Enclosing the natural occupation numbers of AsH₂⁺

AsH₂⁺ lies in the yz plane, with z pointing from As along the bisector of its two equal bonds. It has As–H = 1.54 Å and ∠HAsH = 91°. Ĥ is the Coulomb Hamiltonian of 6 electrons (28 more are frozen) in 6 orbitals: 8a₁² 4b₂² 9a₁² of Hartree–Fock (RHF) in cc-pVDZ, and the 3 virtual combinations closest to the STO-3G space. Its rounded integrals define a finite-basis problem, not the continuum one. Energies are in mEh, with totals counted from E(RHF) = −2234.982 Eh. The Fock levels are 8a₁ −1096 (75% on As), 4b₂ −777 (52% on H), 9a₁ −697 (79% on As), 4b₁ −261 (100% on As), 5b₂ 29 (52% on As) and 10a₁ 124 (54% on H). Percentages are uncertified weights of orbitals on sets of like atoms and, below, of vectors in excitations i → a of the RHF determinant (only the largest are listed).

ψ is the lowest of 56 ¹A₁ states (in C₂v), and n₁ ≥ … ≥ n₆ are the eigenvalues of its spin-summed one-electron density matrix. Given sharp floors L under its energy and β under the next level, bound them from the energies E and occupations of trial states φ: configuration interaction truncated by excitation rank. Bounds are rounded outwards. Widths are taken from the printed bounds; other table entries, intermediate steps and diagnostics use unrounded values.

As an exception, sums of occupations come from their rounded bounds. The margin (±) from Weyl's inequality is rounded up.

The second ¹A₁ level (88% 9a₁² → 4b₁²), rounded down, is β = 234. A verified Cholesky factorization of Ĥ − β plus a rank-one term proves that only ψ lies below it (this step needs the whole matrix, and is not timed below). A converged Temple bound gives L ≈ −46.4364. By Eckart, the angle between φ and ψ has sin²θ ≤ (E − L)/(β − L). Half of any orbital's occupation is a probability, sin²α, and no measurement separates two states by more than their angle, so α moves by at most θ. By min–max this holds for each n_k.

CISD lies 1.5172 above L, so θ ≤ arcsin √(1.5172/280.436) ≈ 0.0737. Its n₄ = 0.0325 has α = 0.1278, so ψ's lies between 2 sin²(0.1278 − θ) and 2 sin²(0.1278 + θ), in [0.005, 0.081]. Its n₃ = 1.9582 has α = 1.4257, so ψ's lies between 2 sin²(1.4257 − θ) and 2 sin²(1.4257 + θ), in [1.905, 1.990]. Weyl's inequality with the trace distance gives only n₄ = 0.0325 ± 0.148, which does not even prove it positive. The last column divides by the uncertified true n₄ = 0.0376.
φ | dimension | ms to find φ | E − L | θ ≤ | true θ (uncertified) | n₃ of φ | of ψ | n₄ of φ | of ψ | width/n₄
RHF | 1 | <0.1 | 46.4 | 0.420 | 0.22 | 2 | [1.668, 2] | 0 | [0, 0.332] | 8.8
CISD | 20 | 0.2 | 1.52 | 0.0737 | 0.031 | 1.9582 | [1.905, 1.990] | 0.0325 | [0.005, 0.081] | 2.0
CISDT | 36 | 0.2 | 1.40 | 0.0707 | 0.029 | 1.9581 | [1.908, 1.989] | 0.0327 | [0.006, 0.079] | 1.9
CISDTQ | 52 | 0.3 | 0.0126 | 0.00671 | 0.0021 | 1.9526 | [1.9483, 1.9566] | 0.0376 | [0.0340, 0.0413] | 0.19
CISDTQ5 | 55 | 0.3 | 0.0115 | 0.00640 | 0.0020 | 1.9526 | [1.9485, 1.9564] | 0.0376 | [0.0341, 0.0412] | 0.19

With CISDTQ5's θ ≤ 0.00640:
occupation | φ's natural orbital | in φ | α | in ψ
n₁ | 92% 8a₁ | 1.9804 | 1.4717 | [1.9778, 1.9829]
n₂ | 100% 4b₂ | 1.9671 | 1.4421 | [1.9637, 1.9703]
n₃ | 92% 9a₁ | 1.9526 | 1.4162 | [1.9485, 1.9564]
n₄ | 100% 4b₁ | 0.0376 | 0.1375 | [0.0341, 0.0412]
n₅ | 100% 5b₂ | 0.0351 | 0.1329 | [0.0318, 0.0386]
n₆ | 100% 10a₁ | 0.0273 | 0.1170 | [0.0243, 0.0304]

The weak occupations, from n₄ on, add up to [0.090, 0.111], while 6 less the others gives [0.090, 0.110]. Between 0.02 and 1.98, a common rule for choosing active orbitals, lie n₂ to n₆, and n₁ remains undecided. Lowering L by 0.1 would widen n₄ to [0.027, 0.050], by 1 to [0.011, 0.077] and by 10 to [0, 0.203].

Varying ∠HAsH, with new orbitals, CISDTQ5 gives:
∠HAsH | E − L | β − L | θ ≤ | n₃ of φ | of ψ | n₄ of φ | of ψ
91° | 0.0115 | 280 | 0.00640 | 1.9526 (9a₁) | [1.9485, 1.9564] | 0.0376 (4b₁) | [0.0341, 0.0412]
120° | 0.0127 | 211 | 0.00777 | 1.9444 (9a₁) | [1.939, 1.950] | 0.0451 (4b₁) | [0.0406, 0.0499]
140° | 0.0160 | 158 | 0.0101 | 1.9294 (9a₁) | [1.921, 1.937] | 0.0578 (4b₁) | [0.051, 0.065]
160° | 0.0214 | 101 | 0.0146 | 1.8931 (9a₁) | [1.879, 1.906] | 0.0926 (4b₁) | [0.080, 0.106]